# Bounds from the two-particle reduced Hamiltonian: one C–H σ bond and one Na–C σ bond of methylsodium with its C–H5 bond stretched to 1.45 Å

Methylsodium (CH₃Na, SMILES [Na]C), with its C–H5 bond stretched from 1.09 to 1.45 Å. Bond lengths in Å: Na–C 2.33. We keep 4 electrons in 4 localized RHF/cc-pVDZ orbitals, and freeze the other 16. Filled in the mean field: 1 = σ(Na–C), 2 = σ(C–H5). Empty: 3 = σ*(Na–C), 4 = σ*(C–H5).

H = Σ h_pq E_pq + ½ Σ (pq|rs) (E_pq E_rs − δ_qr E_ps), where E_pq = a†_p↑ a_q↑ + a†_p↓ a_q↓. It is defined by these rounded integrals, in units of 5 millihartree, with h_pq = h_qp and (pq|rs) = (qp|rs) = (rs|pq). Any others are zero.
h11 = −304, h22 = −329, h33 = −163, h44 = −249, h12 = −26, h13 = 49, h14 = −10, h23 = 3, h24 = −30, h34 = 9
(11|11) = 103, (11|22) = 70, (11|33) = 59, (11|44) = 80, (22|22) = 110, (22|33) = 45, (22|44) = 107, (33|33) = 45, (33|44) = 49, (44|44) = 115
(12|12) = 4, (13|13) = 12, (14|14) = 5, (23|23) = 1, (24|24) = 30, (34|34) = 2
(11|12) = 4, (11|13) = −21, (11|23) = −2, (11|24) = 19, (22|12) = 6, (22|13) = −14, (22|14) = 5, (22|23) = −1, (22|24) = −5, (33|12) = 1, (33|13) = −6, (33|23) = −1, (33|24) = 8, (44|12) = 5, (44|13) = −19, (44|14) = 4, (44|23) = −1, (44|24) = 2, (44|34) = 1
(12|13) = −2, (12|14) = 4, (12|23) = −1, (12|24) = 2, (12|34) = −2, (13|24) = −8, (14|23) = −1, (14|24) = −1, (14|34) = −2, (23|24) = −1, (23|34) = 1, (24|34) = −1

Proved bounds are rounded outwards, and the gaps between them come from the printed numbers. Means, estimates and other approximate numbers below are rounded one at a time, so a list of them can miss its exact total in the last digit, and one that shows as zero may just be small. The bounds and gains that are used to compare choices come from unrounded coefficients, so a proof with rounded ones can differ from them. Choices that are combined are tuned again together, so their gains do not simply add.

The aim is to bound the lowest energy E of 4 electrons from below, with a proof that diagonalizes only a two-particle matrix.

## A trial state

H is small enough to diagonalize numerically, so we use the ground state and its energy to choose a short trial state, allowing up to nine configurations and 36 determinants in all. For an upper bound, mix these configurations, where |↑20↓⟩ means a†_1↑ a†_2↑ a†_2↓ a†_4↓ acting on the vacuum, and so on:
φ1 = |2200⟩
φ2 = |2002⟩
φ3 = |0220⟩
φ4 = |↑↑↓↓⟩ − |↑↓↓↑⟩ − |↓↑↑↓⟩ + |↓↓↑↑⟩
φ5 = |0202⟩
φ6 = |0022⟩
φ7 = |↑20↓⟩ − |↓20↑⟩
The determinant |2200⟩ has the energy −2·304 − 2·329 + 103 + 110 + 4·70 − 2·4 = −781. By the Slater–Condon rules, the lower triangle of ⟨φi|H + 781|φj⟩ is
φ1: 0
φ2: 30, 203
φ3: 12, 0, 130
φ4: 30, 28, 28, 728
φ5: 5, 4, 2, −6, 218
φ6: 0, 12, 30, 30, 1, 309
φ7: −4, −4, 0, −2, 4, 0, 170
Take ψ = 50 φ1 − 7 φ2 − 4 φ3 − 2 φ4 − φ5 + φ6 + φ7. Then ⟨ψ|H + 781|ψ⟩ = −16258 and ⟨ψ|ψ⟩ = 2585, so E ≤ −781 − 16258/2585 ≤ −787.28.

## Putting every pair in the lowest pair state

Each of N particles belongs to N − 1 pairs, so H is the sum over all pairs of M/(N − 1), where M = h(1) + h(2) + (N − 1) v(1, 2) is Coleman's reduced Hamiltonian for two particles, and v is the repulsion. If M's lowest eigenvalue is m, then M − m is a sum of projectors on pair states, each of which contributes the square of an operator that removes a pair. There are N(N − 1)/2 pairs, so E ≥ N m/2.

Write s12 for the singlet pair state of orbitals 1 and 2, t12 for their triplets, and so on. The diagonal of M is 2 h_pp + (N − 1)(pp|pp) for s_pp, and h_pp + h_qq + (N − 1)((pp|qq) ± (pq|pq)) for s_pq and t_pq. All eigenvalues below include the off-diagonal elements too, and were bounded in exact arithmetic.

With N = 4 electrons, the diagonal is
s11 −299, s12 −411, s13 −254, s14 −298, s22 −328, s23 −354, s24 −167, s33 −191, s34 −259, s44 −153
t12 −435, t13 −326, t14 −328, t23 −360, t24 −347, t34 −271
Its lowest singlet and triplet eigenvalues are at least −432.46 and −441.34, so E ≥ −2·441.34 = −882.68.

The same can be done with the 4 holes. The completely filled state has the energy −185. Holes repel each other as electrons do, and their one-particle matrix is minus the Fock matrix of that state, h′_pq = −h_pq − Σ_r (2 (pq|rr) − (pr|rq)):
h′11 = −196, h′22 = −190, h′33 = −173, h′44 = −301, h′12 = 3, h′13 = 41, h′14 = −2, h′23 = 2, h′24 = −16, h′34 = −11

With N = 4 holes, the diagonal is
s11 −83, s12 −164, s13 −156, s14 −242, s22 −50, s23 −225, s24 −80, s33 −211, s34 −321, s44 −257
t12 −188, t13 −228, t14 −272, t23 −231, t24 −260, t34 −333
Its lowest singlet and triplet eigenvalues are at least −332.31 and −336.81, so E ≥ −185 − 2·336.81 = −858.62.

Holes do better, so go on with holes. The bound is still about 71.3 below the upper bound.

## Limits on how the pairs can be distributed

From now on let s12 and t12 also stand for the mean numbers of hole pairs in those states, and n1 for the mean number of holes in orbital 1. Counting pairs gives 3 n1 = 2 s11 + Σ_q (s1q + t1q), over q ≠ 1. The bound lets all 6 pairs sit in one state, which fermions can't do. None of these quantities can be negative:
- 3 − Σ s, summed over all singlet states, which is half the excess of the total spin squared over its least value.
- 1 − n_p + s_pp, 2 − n_p − n_q + 2 s_pq and 6 − 3 n_p − 3 n_q + 2 t_pq, from squaring the operators that add a pair of holes (the D condition).
- n_p − 2 s_pp, n_p + s_pq − t_pq and 3 n_p − 3 s_pq − t_pq, from squaring the operators that flip a spin in p, or move a particle from p to q without or with a spin matrix (the G condition).
Subtracting any positive multiples of them from H only lowers it, and changes only the diagonal of M and a constant. Subtracting x s_pq or x t_pq lowers that element by 3x, and subtracting x n_p lowers each element by x for each of its particles in p.

Optimizing all 45 quantities together shows that they could raise the bound to about −820.16 (computed, not proved), and we look for a short proof that comes close to that. We add a few quantities at a time, and stop when the rest would close little of the gap to the upper bound.

## Round 1

The bound so far would be reached by about these numbers of pairs, after sharing out any under 0.1 among the rest:
t34 = 6
They imply n ≈ (0.00, 0.00, 2.00, 2.00), against (0.02, 0.04, 1.98, 1.95) in ψ. By itself a quantity can help only if it is negative for these numbers, and it can be used most heavily if it is nearly zero in ψ. Each table has a selection of the quantities not yet subtracted. Of those that are clearly negative, it has up to seven that are most negative compared with their effect on M, and any with Σ s. Of those that are clearly positive, it has the one that is smallest in ψ. The last column is what each quantity would add alone, with the best multiples (computed, not proved).

| quantity | for these numbers | in ψ | gain |
| --- | --- | --- | --- |
| 3 − Σ s | 3.00 | 0.00 | 0.0 |
| 1 − n3 + s33 | −1.00 | 0.01 | 25.8 |
| 1 − n4 + s44 | −1.00 | 0.02 | 14.7 |
| 2 − n3 − n4 + 2 s34 | −2.00 | 0.00 | 1.6 |
| n3 + s34 − t34 | −4.00 | 0.04 | 3.1 |
| n4 + s34 − t34 | −4.00 | 0.02 | 3.1 |

Optimizing these together, and leaving out those that add little, leads us to subtract
(3 − Σ s) + 37(1 − n3 + s33)

This leaves the constant 40 to pay, and the diagonal of M becomes
s11 −80, s12 −161, s13 −116, s14 −239, s22 −47, s23 −185, s24 −77, s33 −245, s34 −281, s44 −254
t12 −188, t13 −191, t14 −272, t23 −194, t24 −260, t34 −296
Its lowest singlet and triplet eigenvalues are at least −302.78 and −302.79, so E ≥ −185 − 2·302.79 − 40 = −830.58.

## Round 2

The bound so far would be reached by about these numbers of pairs, after sharing out any under 0.1 among the rest:
s12 = 0.2, s22 = 0.19, s34 = 1.2, s44 = 1.32, t14 = 0.85, t24 = 0.29, t34 = 1.95
They imply n ≈ (0.35, 0.29, 1.05, 2.31).

| quantity | for these numbers | in ψ | gain |
| --- | --- | --- | --- |
| n4 − 2 s44 | −0.33 | 0.01 | 0.1 |
| 6 − 3 n1 − 3 n3 + 2 t13 | 1.80 | 0.00 | 0.0 |
| 2 − n1 − n4 + 2 s14 | −0.66 | 0.04 | 1.1 |
| 6 − 3 n1 − 3 n4 + 2 t14 | −0.28 | 0.12 | 0.1 |
| n1 + s14 − t14 | −0.50 | 0.01 | 0.5 |
| 2 − n2 − n4 + 2 s24 | −0.60 | 0.01 | 3.7 |
| 6 − 3 n2 − 3 n4 + 2 t24 | −1.22 | 0.00 | 1.2 |
| 3 n3 − 3 s34 − t34 | −2.40 | 0.13 | 2.8 |

Optimizing these together with the ones subtracted earlier, and leaving out those that add little, leads us to subtract, in all,
38.5(1 − n3 + s33) + 2.1(n1 + s14 − t14) + 9.6(2 − n2 − n4 + 2 s24) + 1.9(3 n3 − 3 s34 − t34)

This leaves the constant 57.7 to pay, and the diagonal of M becomes
s11 −87.2, s12 −156.5, s13 −125.3, s14 −240.8, s22 −30.8, s23 −182.6, s24 −118.4, s33 −260.9, s34 −261.5, s44 −237.8
t12 −180.5, t13 −197.3, t14 −258.2, t23 −188.6, t24 −240.8, t34 −284.9
Its lowest singlet and triplet eigenvalues are at least −290.63 and −290.64, so E ≥ −185 − 2·290.64 − 57.7 = −823.98.

## Where the slack is

As we saw, all the quantities together give about −820.16. They only change the diagonal of M. The full D, Q and G conditions, whose squares also mix different orbitals, would give about −788.00 with the same limit on the spin (both computed, not proved).

The lower bound is at most 36.70 below the upper bound. Evaluating each nonnegative part in ψ shows where that slack lies.

| part | slack |
| --- | --- |
| 38.5(1 − n3 + s33) | 0.25 |
| 2.1(n1 + s14 − t14) | 0.01 |
| 9.6(2 − n2 − n4 + 2 s24) | 0.13 |
| 1.9(3 n3 − 3 s34 − t34) | 0.24 |
| the pairs above the lowest eigenvalue of M | 36.05 |
| rounding of the total and of the rows above | 0.02 |

## Result

So −823.98 ≤ E ≤ −787.28 is proved for this Hamiltonian. The window is 36.70 wide (about 184 millihartree). Diagonalizing in floating point gives E ≈ −787.68, which isn't part of the proof.

# The same method for one C–H σ bond and one Na–C σ bond of methylsodium with its C–H5 bond stretched to 1.75 Å

Methylsodium (CH₃Na, SMILES [Na]C), with its C–H5 bond stretched from 1.09 to 1.75 Å. Bond lengths in Å: Na–C 2.33. We keep 4 electrons in 4 localized RHF/cc-pVDZ orbitals, and freeze the other 16. Filled in the mean field: 1 = σ(Na–C), 2 = σ(C–H5). Empty: 3 = σ*(Na–C), 4 = σ*(C–H5).

H = Σ h_pq E_pq + ½ Σ (pq|rs) (E_pq E_rs − δ_qr E_ps), where E_pq = a†_p↑ a_q↑ + a†_p↓ a_q↓. It is defined by these rounded integrals, in units of 5 millihartree, with h_pq = h_qp and (pq|rs) = (qp|rs) = (rs|pq). Any others are zero.
h11 = −303, h22 = −288, h33 = −156, h44 = −252, h12 = −22, h13 = 42, h14 = −10, h23 = 4, h24 = −30, h34 = 8
(11|11) = 107, (11|22) = 65, (11|33) = 58, (11|44) = 81, (22|22) = 96, (22|33) = 42, (22|44) = 95, (33|33) = 44, (33|44) = 48, (44|44) = 107
(12|12) = 4, (13|13) = 11, (14|14) = 6, (23|23) = 1, (24|24) = 29, (34|34) = 1
(11|12) = 3, (11|13) = −21, (11|23) = −2, (11|24) = 21, (22|12) = 5, (22|13) = −11, (22|14) = 5, (22|23) = −1, (22|24) = −8, (22|34) = 1, (33|12) = 1, (33|13) = −5, (33|23) = −1, (33|24) = 8, (44|12) = 5, (44|13) = −18, (44|14) = 4, (44|23) = −2, (44|24) = 5, (44|34) = 1
(12|13) = −1, (12|14) = 4, (12|23) = −1, (12|24) = 1, (12|34) = −2, (13|14) = −1, (13|24) = −7, (14|23) = −1, (14|34) = −2, (23|34) = 1, (24|34) = −2

The aim is to bound the lowest energy E of 4 electrons from below, with a proof that diagonalizes only a two-particle matrix.

## A trial state

H is small enough to diagonalize numerically, so we use the ground state and its energy to choose a short trial state, allowing up to nine configurations and 36 determinants in all. For an upper bound, mix these configurations, where |2↑0↓⟩ means a†_1↑ a†_1↓ a†_2↑ a†_4↓ acting on the vacuum, and so on:
φ1 = |2200⟩
φ2 = |2002⟩
φ3 = |0220⟩
φ4 = |↑↑↓↓⟩ + |↑↓↑↓⟩ − 2|↑↓↓↑⟩ − 2|↓↑↑↓⟩ + |↓↑↓↑⟩ + |↓↓↑↑⟩
φ5 = |2↑0↓⟩ − |2↓0↑⟩
φ6 = |↑2↓0⟩ − |↓2↑0⟩
φ7 = |0202⟩
φ8 = |↑0↓2⟩ − |↓0↑2⟩
The determinant |2200⟩ has the energy −2·303 − 2·288 + 107 + 96 + 4·65 − 2·4 = −727. By the Slater–Condon rules, the lower triangle of ⟨φi|H + 727|φj⟩ is
φ1: 0
φ2: 29, 143
φ3: 11, 0, 145
φ4: 42, 30, 30, 1590
φ5: 0, 26, 0, 42, 188
φ6: 0, 0, 32, 78, −24, 132
φ7: 6, 4, 1, −12, −8, −4, 172
φ8: 0, −26, 0, −18, −26, 58, −2, 382
Take ψ = 50 φ1 − 10 φ2 − 4 φ3 − φ4 + 2 φ5 + 2 φ6 − φ7 − φ8. Then ⟨ψ|H + 727|ψ⟩ = −20116 and ⟨ψ|ψ⟩ = 2647, so E ≤ −727 − 20116/2647 ≤ −734.59.

## Putting every pair in the lowest pair state

All eigenvalues below include the off-diagonal elements too, and were bounded in exact arithmetic.

With N = 4 electrons, the diagonal is
s11 −285, s12 −384, s13 −252, s14 −294, s22 −288, s23 −315, s24 −168, s33 −180, s34 −261, s44 −183
t12 −408, t13 −318, t14 −330, t23 −321, t24 −342, t34 −267
Its lowest singlet and triplet eigenvalues are at least −409.86 and −417.35, so E ≥ −2·417.35 = −834.7.

The same can be done with the 4 holes. The completely filled state has the energy −192. Holes repel each other as electrons do, and their one-particle matrix is minus the Fock matrix of that state, h′_pq = −h_pq − Σ_r (2 (pq|rr) − (pr|rq)):
h′11 = −191, h′22 = −178, h′33 = −171, h′44 = −267, h′12 = 2, h′13 = 39, h′14 = −3, h′23 = 3, h′24 = −20, h′34 = −12

With N = 4 holes, the diagonal is
s11 −61, s12 −162, s13 −155, s14 −197, s22 −68, s23 −220, s24 −73, s33 −210, s34 −291, s44 −213
t12 −186, t13 −221, t14 −233, t23 −226, t24 −247, t34 −297
Its lowest singlet and triplet eigenvalues are at least −302.8 and −300.39, so E ≥ −192 − 2·302.8 = −797.6.

Holes do better, so go on with holes. The bound is still about 63.0 below the upper bound.

## Limits on how the pairs can be distributed

From now on let s12 and t12 also stand for the mean numbers of hole pairs in those states, and n1 for the mean number of holes in orbital 1. Counting pairs gives 3 n1 = 2 s11 + Σ_q (s1q + t1q), over q ≠ 1. None of these quantities can be negative:
- 3 − Σ s, summed over all singlet states, which is half the excess of the total spin squared over its least value.
- 1 − n_p + s_pp, 2 − n_p − n_q + 2 s_pq and 6 − 3 n_p − 3 n_q + 2 t_pq, from squaring the operators that add a pair of holes (the D condition).
- n_p − 2 s_pp, n_p + s_pq − t_pq and 3 n_p − 3 s_pq − t_pq, from squaring the operators that flip a spin in p, or move a particle from p to q without or with a spin matrix (the G condition).
Subtracting x s_pq or x t_pq lowers that element by 3x, and subtracting x n_p lowers each element by x for each of its particles in p.

Optimizing all 45 quantities together shows that they could raise the bound to about −770.33 (computed, not proved), and we look for a short proof that comes close to that.

## Round 1

The bound so far would be reached by about these numbers of pairs, after sharing out any under 0.1 among the rest:
s12 = 0.14, s33 = 0.2, s34 = 5.39, s44 = 0.27
They imply n ≈ (0.05, 0.05, 1.93, 1.98), against (0.02, 0.08, 1.98, 1.91) in ψ. The last column is what each quantity would add alone, with the best multiples (computed, not proved).

| quantity | for these numbers | in ψ | gain |
| --- | --- | --- | --- |
| 3 − Σ s | −3.00 | 0.00 | 2.4 |
| 1 − n3 + s33 | −0.73 | 0.01 | 11.9 |
| 1 − n4 + s44 | −0.71 | 0.04 | 6.9 |
| 3 n1 − 3 s12 − t12 | −0.28 | 0.05 | 0.7 |
| n2 + s23 − t23 | 0.05 | 0.00 | 0.0 |
| 6 − 3 n3 − 3 n4 + 2 t34 | −5.72 | 0.00 | 2.3 |
| 3 n3 − 3 s34 − t34 | −10.38 | 0.24 | 4.8 |
| 3 n4 − 3 s34 − t34 | −10.24 | 0.05 | 4.8 |

Optimizing these together, and leaving out those that add little, leads us to subtract
12(1 − n3 + s33) + 9.8(1 − n4 + s44) + 3.8(3 n3 − 3 s34 − t34)

This leaves the constant 21.8 to pay, and the diagonal of M becomes
s11 −61, s12 −162, s13 −154.4, s14 −187.2, s22 −68, s23 −219.4, s24 −63.2, s33 −244.8, s34 −246.4, s44 −222.8
t12 −186, t13 −220.4, t14 −223.2, t23 −225.4, t24 −237.2, t34 −275.2
Its lowest singlet and triplet eigenvalues are at least −279.21 and −279.19, so E ≥ −192 − 2·279.21 − 21.8 = −772.22.

## Where the slack is

As we saw, all the quantities together give about −770.33. They only change the diagonal of M. The full D, Q and G conditions, whose squares also mix different orbitals, would give about −735.46 with the same limit on the spin (both computed, not proved).

The lower bound is at most 37.63 below the upper bound.

| part | slack |
| --- | --- |
| 12(1 − n3 + s33) | 0.07 |
| 9.8(1 − n4 + s44) | 0.38 |
| 3.8(3 n3 − 3 s34 − t34) | 0.92 |
| the pairs above the lowest eigenvalue of M | 36.24 |
| rounding of the total and of the rows above | 0.02 |

## Result

So −772.22 ≤ E ≤ −734.59 is proved for this Hamiltonian. The window is 37.63 wide (about 188 millihartree). Diagonalizing in floating point gives E ≈ −734.97, which isn't part of the proof.

# The same method for one C–H σ bond and one Na–C σ bond of methylsodium with its C–H5 bond stretched to 2.05 Å

Methylsodium (CH₃Na, SMILES [Na]C), with its C–H5 bond stretched from 1.09 to 2.05 Å. Bond lengths in Å: Na–C 2.33. We keep 4 electrons in 4 localized RHF/cc-pVDZ orbitals, and freeze the other 16. Filled in the mean field: 1 = σ(Na–C), 2 = σ(C–H5). Empty: 3 = σ*(Na–C), 4 = σ*(C–H5).

H = Σ h_pq E_pq + ½ Σ (pq|rs) (E_pq E_rs − δ_qr E_ps), where E_pq = a†_p↑ a_q↑ + a†_p↓ a_q↓. It is defined by these rounded integrals, in units of 5 millihartree, with h_pq = h_qp and (pq|rs) = (qp|rs) = (rs|pq). Any others are zero.
h11 = −301, h22 = −259, h33 = −151, h44 = −252, h12 = −17, h13 = 36, h14 = −9, h23 = 5, h24 = −29, h34 = 7
(11|11) = 111, (11|22) = 59, (11|33) = 57, (11|44) = 83, (22|22) = 87, (22|33) = 40, (22|44) = 84, (33|33) = 43, (33|44) = 47, (44|44) = 102
(12|12) = 3, (13|13) = 10, (14|14) = 7, (23|23) = 1, (24|24) = 27, (34|34) = 2
(11|12) = 2, (11|13) = −20, (11|23) = −2, (11|24) = 22, (11|34) = −1, (22|12) = 4, (22|13) = −8, (22|14) = 5, (22|23) = −2, (22|24) = −10, (22|34) = 2, (33|12) = 1, (33|13) = −4, (33|23) = −1, (33|24) = 7, (33|34) = −1, (44|12) = 4, (44|13) = −16, (44|14) = 4, (44|23) = −3, (44|24) = 9, (44|34) = 1
(12|13) = −1, (12|14) = 5, (12|24) = 1, (12|34) = −1, (13|14) = −1, (13|24) = −7, (14|23) = −1, (14|34) = −2, (23|24) = 1, (24|34) = −3

The aim is to bound the lowest energy E of 4 electrons from below, with a proof that diagonalizes only a two-particle matrix.

## A trial state

H is small enough to diagonalize numerically, so we use the ground state and its energy to choose a short trial state, allowing up to nine configurations and 36 determinants in all. For an upper bound, mix these configurations, where |2↑0↓⟩ means a†_1↑ a†_1↓ a†_2↑ a†_4↓ acting on the vacuum, and so on:
φ1 = |2200⟩
φ2 = |2002⟩
φ3 = |↑↑↓↓⟩ + |↑↓↑↓⟩ − 2|↑↓↓↑⟩ − 2|↓↑↑↓⟩ + |↓↑↓↑⟩ + |↓↓↑↑⟩
φ4 = |2↑0↓⟩ − |2↓0↑⟩
φ5 = |0220⟩
φ6 = |0202⟩
φ7 = |↑2↓0⟩ − |↓2↑0⟩
φ8 = |↑0↓2⟩ − |↓0↑2⟩
The determinant |2200⟩ has the energy −2·301 − 2·259 + 111 + 87 + 4·59 − 2·3 = −692. By the Slater–Condon rules, the lower triangle of ⟨φi|H + 692|φj⟩ is
φ1: 0
φ2: 27, 117
φ3: 42, 36, 1344
φ4: 0, 38, 48, 150
φ5: 10, 0, 36, 0, 160
φ6: 7, 3, −6, −10, 2, 141
φ7: 0, 0, 90, −26, 32, −4, 140
φ8: 0, −28, −54, −26, 0, 0, 54, 312
Take ψ = 50 φ1 − 12 φ2 − φ3 + 3 φ4 − 3 φ5 − 2 φ6 + 2 φ7 − φ8. Then ⟨ψ|H + 692|ψ⟩ = −22126 and ⟨ψ|ψ⟩ = 2697, so E ≤ −692 − 22126/2697 ≤ −700.20.

## Putting every pair in the lowest pair state

All eigenvalues below include the off-diagonal elements too, and were bounded in exact arithmetic.

With N = 4 electrons, the diagonal is
s11 −269, s12 −374, s13 −251, s14 −283, s22 −257, s23 −287, s24 −178, s33 −173, s34 −256, s44 −198
t12 −392, t13 −311, t14 −325, t23 −293, t24 −340, t34 −268
Its lowest singlet and triplet eigenvalues are at least −403.86 and −402.67, so E ≥ −2·403.86 = −807.72.

The same can be done with the 4 holes. The completely filled state has the energy −203. Holes repel each other as electrons do, and their one-particle matrix is minus the Fock matrix of that state, h′_pq = −h_pq − Σ_r (2 (pq|rr) − (pr|rq)):
h′11 = −188, h′22 = −163, h′33 = −167, h′44 = −242, h′12 = 1, h′13 = 34, h′14 = −4, h′23 = 4, h′24 = −23, h′34 = −9

With N = 4 holes, the diagonal is
s11 −43, s12 −165, s13 −154, s14 −160, s22 −65, s23 −207, s24 −72, s33 −205, s34 −262, s44 −178
t12 −183, t13 −214, t14 −202, t23 −213, t24 −234, t34 −274
Its lowest singlet and triplet eigenvalues are at least −274.24 and −278.01, so E ≥ −203 − 2·278.01 = −759.02.

Holes do better, so go on with holes. The bound is still about 58.8 below the upper bound.

## Limits on how the pairs can be distributed

From now on let s12 and t12 also stand for the mean numbers of hole pairs in those states, and n1 for the mean number of holes in orbital 1. Counting pairs gives 3 n1 = 2 s11 + Σ_q (s1q + t1q), over q ≠ 1. None of these quantities can be negative:
- 3 − Σ s, summed over all singlet states, which is half the excess of the total spin squared over its least value.
- 1 − n_p + s_pp, 2 − n_p − n_q + 2 s_pq and 6 − 3 n_p − 3 n_q + 2 t_pq, from squaring the operators that add a pair of holes (the D condition).
- n_p − 2 s_pp, n_p + s_pq − t_pq and 3 n_p − 3 s_pq − t_pq, from squaring the operators that flip a spin in p, or move a particle from p to q without or with a spin matrix (the G condition).
Subtracting x s_pq or x t_pq lowers that element by 3x, and subtracting x n_p lowers each element by x for each of its particles in p.

Optimizing all 45 quantities together shows that they could raise the bound to about −734.27 (computed, not proved), and we look for a short proof that comes close to that.

## Round 1

The bound so far would be reached by about these numbers of pairs, after sharing out any under 0.1 among the rest:
t12 = 0.16, t34 = 5.84
They imply n ≈ (0.05, 0.05, 1.95, 1.95), against (0.02, 0.12, 1.99, 1.88) in ψ. The last column is what each quantity would add alone, with the best multiples (computed, not proved).

| quantity | for these numbers | in ψ | gain |
| --- | --- | --- | --- |
| 3 − Σ s | 3.00 | 0.00 | 0.0 |
| 1 − n3 + s33 | −0.95 | 0.00 | 13.9 |
| 1 − n4 + s44 | −0.95 | 0.06 | 16.1 |
| n1 + s12 − t12 | −0.11 | 0.02 | 0.6 |
| n2 + s12 − t12 | −0.11 | 0.12 | 0.5 |
| 2 − n3 − n4 + 2 s34 | −1.89 | 0.01 | 1.3 |
| n3 + s34 − t34 | −3.89 | 0.12 | 2.6 |
| n4 + s34 − t34 | −3.89 | 0.02 | 2.6 |

Optimizing these together, and leaving out those that add little, leads us to subtract
3.7(3 − Σ s) + 18.7(1 − n3 + s33) + 18.2(1 − n4 + s44)

This leaves the constant 48 to pay, and the diagonal of M becomes
s11 −31.9, s12 −153.9, s13 −124.2, s14 −130.7, s22 −53.9, s23 −177.2, s24 −42.7, s33 −212.6, s34 −214, s44 −185.1
t12 −183, t13 −195.3, t14 −183.8, t23 −194.3, t24 −215.8, t34 −237.1
Its lowest singlet and triplet eigenvalues are at least −243.04 and −243.05, so E ≥ −203 − 2·243.05 − 48 = −737.1.

## Where the slack is

As we saw, all the quantities together give about −734.27. They only change the diagonal of M. The full D, Q and G conditions, whose squares also mix different orbitals, would give about −701.28 with the same limit on the spin (both computed, not proved).

The lower bound is at most 36.90 below the upper bound.

| part | slack |
| --- | --- |
| 3.7(3 − Σ s) | 0.00 |
| 18.7(1 − n3 + s33) | 0.06 |
| 18.2(1 − n4 + s44) | 1.01 |
| the pairs above the lowest eigenvalue of M | 35.82 |
| rounding of the total and of the rows above | 0.01 |

## Result

So −737.10 ≤ E ≤ −700.20 is proved for this Hamiltonian. The window is 36.90 wide (about 185 millihartree). Diagonalizing in floating point gives E ≈ −700.66, which isn't part of the proof.